Lower bounds from smaller clusters, for charges (+3, −1, −2, −2, +2) of masses (∞, 5, 1.5, 1.5, 1)

Five point charges move in continuous three-dimensional space, with H = Σ pᵢ²/2mᵢ + Σᵢ<ⱼ qᵢqⱼ/rᵢⱼ and ħ = 1. Particles 1 to 5 have charges +3, −1, −2, −2, +2 and masses ∞, 5, 1.5, 1.5, 1. E is the bottom of the spectrum, with identical particles symmetric in space. Labels such as 12 name groups of particles. Bound E by splitting H.

Bounds are rounded outwards (lower ones down, upper ones up). Gaps, and percentages of them, come from the printed numbers.

If H is split into pieces, E is at least the sum of their ground energies. An attraction −g/r with kinetic energy νk²/2, where the momentum k is conjugate to the separation, has the ground energy −g²/(2ν). An isolated pair has ν = 1/mᵢ + 1/mⱼ:
attracting pairs | g | ν | energy alone
12 | 3 | 0.2 | −22.5
13, 14 | 6 | 2/3 | −27
25 | 2 | 1.2 | −5/3
35, 45 | 4 | 5/3 | −4.8

Drop the repulsions (15, 23, 24, 34) and divide each particle's kinetic energy equally among its attractions. Rounded down, the pairs get ν₁₂ = 0.1; ν₁₃ = ν₁₄ = 1/3; ν₂₅ = 13/30; ν₃₅ = ν₄₅ = 2/3, so E ≥ −½[9/0.1 + 2 × 36/(1/3) + 4/(13/30) + 2 × 16/(2/3)] ≥ −181.62. Better, particle 2 gives all to 12; 3 gives 0.95 to 13 and 0.05 to 35; 4 gives 0.95 to 14 and 0.05 to 45; 5 gives 0.21 to 25, 0.39 to 35 and 0.4 to 45. Then ν₁₂ = 0.2; ν₁₃ = ν₁₄ = 19/30; ν₂₅ = 0.21; ν₃₅ = 0.4233; ν₄₅ = 13/30, and E ≥ −½[9/0.2 + 2 × 36/(19/30) + 4/0.21 + 16/0.4233 + 16/(13/30)] ≥ −126.23.

Any combination Σcₙpₙ with cⱼ − cᵢ = 1 (and c₁ = 0) is conjugate to the separation of i and j. A semidefinite program picks
k₁₂ = p₂ + 0.011p₃ + 0.011p₄ + 0.119p₅, ν₁₂ = 0.1934
k₁₃ = 0.005p₂ + p₃ + 0.015p₄ + 0.161p₅, ν₁₃ = 0.607
k₁₄ = 0.005p₂ + 0.015p₃ + p₄ + 0.161p₅, ν₁₄ = 0.607
k₂₅ = −0.137p₂ + 0.06p₃ + 0.06p₄ + 0.863p₅, ν₂₅ = 0.327
k₃₅ = 0.015p₂ − 0.282p₃ + 0.049p₄ + 0.718p₅, ν₃₅ = 0.698
k₄₅ = 0.015p₂ + 0.049p₃ − 0.282p₄ + 0.718p₅, ν₄₅ = 0.698
To three decimals, Σνk² is 0.2p₂² + 0.666p₃² + 0.666p₄² + 0.997p₅² + 0.001p₂·p₅ − 0.001p₃·p₅ − 0.001p₄·p₅, and twice the kinetic energy is 0.2p₂² + 0.667p₃² + 0.667p₄² + p₅². Unrounded, the latter minus the former is positive semidefinite. So E ≥ −½[9/0.1934 + 2 × 36/0.607 + 4/0.327 + 2 × 16/0.698] ≥ −111.62.

A triple can also keep part of a repulsion. Each takes a positive part of the kinetic form, which fixes its three ν (rounded here, with their shares of the isolated values; the rest of each is spent in triples that lack that pair). Its energy is at least inf (hφ)/φ for its Hamiltonian h and any φ > 0 (Barta). Here log φ is a polynomial of 255 terms in compactified distances, and Bernstein expansions verify the infimum. With optimized shares:
123 (and likewise 124): potential −1.275/r₁₂ − 1.92/r₁₃ + 1.76/r₂₃, with ν₁₂ = 0.08309 (42%), ν₁₃ = 0.18403 (28%), ν₂₃ = 0.23699 (27%). Its pair 13 alone would have −10.02, and the triple is above −10.093.
134: potential −2.64/r₁₃ − 2.64/r₁₄ + 2.88/r₃₄, with ν₁₃ = 0.2801 (42%), ν₁₄ = 0.2801 (42%), ν₃₄ = 0.5110 (38%). Its pair 13 alone would have −12.44, and the triple is above −12.588.
125: potential −0.45/r₁₂ − 1.4/r₂₅ + 1.2/r₁₅, with ν₁₂ = 0.03313 (17%), ν₂₅ = 0.29836 (25%), ν₁₅ = 0.13264 (13%). Its pair 25 alone would have −3.285, and the triple is above −3.481.
135 (and likewise 145): potential −1.44/r₁₃ − 2.64/r₃₅ + 2.4/r₁₅, with ν₁₃ = 0.1989 (30%), ν₃₅ = 0.6179 (37%), ν₁₅ = 0.1345 (13%). Its pair 35 alone would have −5.640, and the triple is above −5.704.
235 (and likewise 245): potential −0.3/r₂₅ − 0.28/r₃₅ + 0.24/r₂₃, with ν₂₅ = 0.1031 (8.6%), ν₃₅ = 0.1036 (6.2%), ν₂₃ < 0.0001. Its pair 25 alone would have −0.436, and the triple is above −0.571.
345: potential −1.08/r₃₅ − 1.08/r₄₅ + 1.12/r₃₄, with ν₃₅ = 0.3530 (21%), ν₄₅ = 0.3530 (21%), ν₃₄ = 0.0001 (0.0075%). Its pair 35 alone would have −1.652, and the triple is above −1.929.
So E ≥ −2 × 10.093 − 12.588 − 3.481 − 2 × 5.704 − 2 × 0.571 − 1.929 ≥ −50.74.

From above, 300 correlated Gaussians give E ≤ −43.21, in ball arithmetic. Relative to that energy:
pieces | E ≥ | gap | seconds
pairs, equal shares | −181.62 | 320% | –
pairs, tuned shares | −126.23 | 192% | –
pairs, mixed momenta | −111.62 | 158% | 0.03
triples | −50.74 | 17% | 140
Thus −50.74 ≤ E ≤ −43.21, from the row for triples. Triples close 89% of the gap that pairs leave.

The rest is uncertified. The triples' own trial energies add up to −50.07, so up to about 8.9% of their gap comes from bounding them, and the rest from the splitting. With the repulsions dropped, the best triples would give about −109. In the Gaussian state the repulsion is 11.8 (15), 16.6 (23, 24) and 10.5 (34), or 57% of the pairs' gap of 68.41. Each triple's mean in that state exceeds its bound. The last column is the loss, relative to |E|, of the best splitting without that triple and its copies.
triple | mean | excess, over all copies | loss without it
123 (×2) | −9.440 | 1.306 | 26%
134 | −11.684 | 0.904 | 20%
125 | −2.989 | 0.492 | 3.3%
135 (×2) | −4.662 | 2.084 | 28%
235 (×2) | 0.118 | 1.378 | 1.0%
345 | −0.576 | 1.353 | 3.8%

The relaxations' optimal ⟨1/r⟩, beside the Gaussian state's:
pairs | coupling | pairs' optimum | triples' optimum | Gaussians
12 | −3 | 15.5 | 9.8 | 13.1
13, 14 | −6 | 9.88 | 5.5 | 5.41
15 | +6 | dropped | 1.4 | 1.97
23, 24 | +2 | dropped | 1.7 | 4.15
25 | −2 | 6.12 | 2.7 | 1.96
34 | +4 | dropped | 1.5 | 2.63
35, 45 | −4 | 5.73 | 2.5 | 2.16